Replacing the long-range repulsion in a 12-dot piece of the triangular lattice by a short-range lower bound

The dots, with one orbital each, lie on a triangular grid:

   1   2   3   4
 5           6   7
   8   9  10
        11  12

The 16 nearest-neighbour bonds are 1–2–3–4, 6–7, 8–9–10–11–12, 1–5, 3–6, 4–6, 4–7, 5–8, 6–10, 9–11 and 10–12. The Hamiltonian is H = −t Σ hᵢⱼ + U Σ nᵢ↑nᵢ↓ + Σ Vᵢⱼnᵢnⱼ, where hᵢⱼ = Σσ (c†ᵢσ cⱼσ + h.c.) hops along a bond. Here t = 1 and U = 6, so energies are in units of t. The last sum has each pair of dots once. At r spacings apart, Vᵢⱼ is 3/r rounded to 0.01.

E₀ is the lowest energy of this finite extended Hubbard model with four electrons. How much of the repulsion can a short-range model keep, while staying below it as an operator?

Bounds are rounded outwards (lower ones down, upper ones up), and the uniform repulsion W is rounded down. Errors come from the printed numbers.

Up to one-body terms the repulsion is ½Σᵢⱼ Vᵢⱼnᵢnⱼ, with Vᵢᵢ = U. Some of its rows are:
dot 1: 6.00, 3.00, 1.50, 1.00, 3.00, 1.13, 0.83, 1.73, 1.50, 1.13, 1.00, 0.83
dot 2: 3.00, 6.00, 3.00, 1.50, 1.73, 1.73, 1.13, 1.50, 1.73, 1.50, 1.13, 1.00
dot 3: 1.50, 3.00, 6.00, 3.00, 1.13, 3.00, 1.73, 1.13, 1.50, 1.73, 1.13, 1.13
dot 4: 1.00, 1.50, 3.00, 6.00, 0.83, 3.00, 3.00, 0.87, 1.13, 1.50, 1.00, 1.13
dot 5: 3.00, 1.73, 1.13, 0.83, 6.00, 1.00, 0.75, 3.00, 1.73, 1.13, 1.13, 0.87
dot 6: 1.13, 1.73, 3.00, 3.00, 1.00, 6.00, 3.00, 1.13, 1.73, 3.00, 1.50, 1.73

Put xᵢ = nᵢ − ρᵢ, with ρ = (0.34, 0.19, 0.34, 0.47, 0.47, 0.35, 0.37, 0.24, 0.21, 0.29, 0.41, 0.32) rounded from the density of H's numerical ground state and adjusted so that Σxᵢ = 0; all eigenvalues below are on such neutral vectors. If V − W is positive semidefinite on them, dropping ½x·(V − W)x can only lower the energy. This is Onsager's argument, and it leaves the repulsion W and a one-body potential. The simpler model's ground state, tried in the full H, also gives an upper bound. A uniform on-site W can be as large as V's least eigenvalue, 1.831, whose charge pattern is (0.23, −0.27, 0.38, −0.11, −0.21, −0.45, 0.21, 0.26, −0.33, 0.47, 0.04, −0.20). With W = 1.83, the dropped term's mean in H's numerical ground state is spread over V's eigenvectors as follows.

eigenvalue v | ⟨x²⟩ along it | ½(v − 1.83)⟨x²⟩
1.831 | 0.3052 | 0.0002
2.072 | 0.2934 | 0.036
2.206 | 0.3441 | 0.065
2.497 | 0.3860 | 0.129
2.981 | 0.3165 | 0.182
3.429 | 0.2939 | 0.235
3.591 | 0.2907 | 0.256
4.702 | 0.2120 | 0.304
5.390 | 0.1727 | 0.307
8.860 | 0.0780 | 0.274
9.666 | 0.0770 | 0.302

A small semidefinite program then chooses, for each of three ranges, a W that is positive semidefinite on neutral vectors and makes that mean nearly least, and V − W ⪰ 0 is checked exactly after rounding. The longest-ranged W is not shown. The table has each entry where some W isn't 0.

dot or pair | V | W on-site | W up to one bond
1 | 6.00 | 2.02 | 4.00
2 | 6.00 | 1.74 | 3.36
3 | 6.00 | 1.10 | 3.45
4 | 6.00 | 2.79 | 4.52
5 | 6.00 | 2.14 | 3.85
6 | 6.00 | 2.10 | 3.70
7 | 6.00 | 2.05 | 3.90
8 | 6.00 | 2.05 | 3.47
9 | 6.00 | 1.06 | 3.28
10 | 6.00 | 1.74 | 3.87
11 | 6.00 | 2.85 | 4.18
12 | 6.00 | 2.25 | 4.11
1–2 | 3.00 | 0 | 1.01
1–5 | 3.00 | 0 | 1.10
2–3 | 3.00 | 0 | 0.77
3–4 | 3.00 | 0 | 1.21
3–6 | 3.00 | 0 | 0.89
4–6 | 3.00 | 0 | 1.22
4–7 | 3.00 | 0 | 1.39
5–8 | 3.00 | 0 | 0.95
6–7 | 3.00 | 0 | 0.99
6–10 | 3.00 | 0 | 0.94
8–9 | 3.00 | 0 | 0.77
9–10 | 3.00 | 0 | 0.93
9–11 | 3.00 | 0 | 0.94
10–11 | 3.00 | 0 | 1.19
10–12 | 3.00 | 0 | 1.13
11–12 | 3.00 | 0 | 1.43

Each interacting model's energy is certified by Cholesky factorization in every spin sector, in about 1.9 s. The best determinant found, with Sᶻ = 1, gives 0.037, which is 0.368 above the last row's upper bound. Errors are measured from that bound, as shares of this correlation energy.

W | largest eigenvalue of V − W | dropped term's mean in H's state | Σ⟨nᵢ↑nᵢ↓⟩ in the simpler model | E₀ ≥ | E₀ ≤ | lower bound's error
none (Hartree) | 9.67 | 4.624 | 0.43 | −5.696 | 2.121 | 1458%
uniform on-site | 7.84 | 2.090 | 0.15 | −2.701 | 0.062 | 644%
on-site | 7.60 | 1.794 | 0.14 | −2.427 | 0.107 | 570%
up to one bond | 3.71 | 0.470 | 0.10 | −0.841 | −0.284 | 139%
up to two bonds | 2.12 | 0.253 | 0.10 | −0.595 | −0.320 | 72%
all of V | 0.00 | 0.000 | 0.10 | −0.332 | −0.331 | –

Cutting V off in the fluctuations x, while keeping the one-body potential, isn't safe. Taking U alone or U and the bonds' Vᵢⱼ as W leaves least eigenvalues of −4.17 and −4.45 in V − W, and gives energies of about 3.153 and −0.015, both above E₀.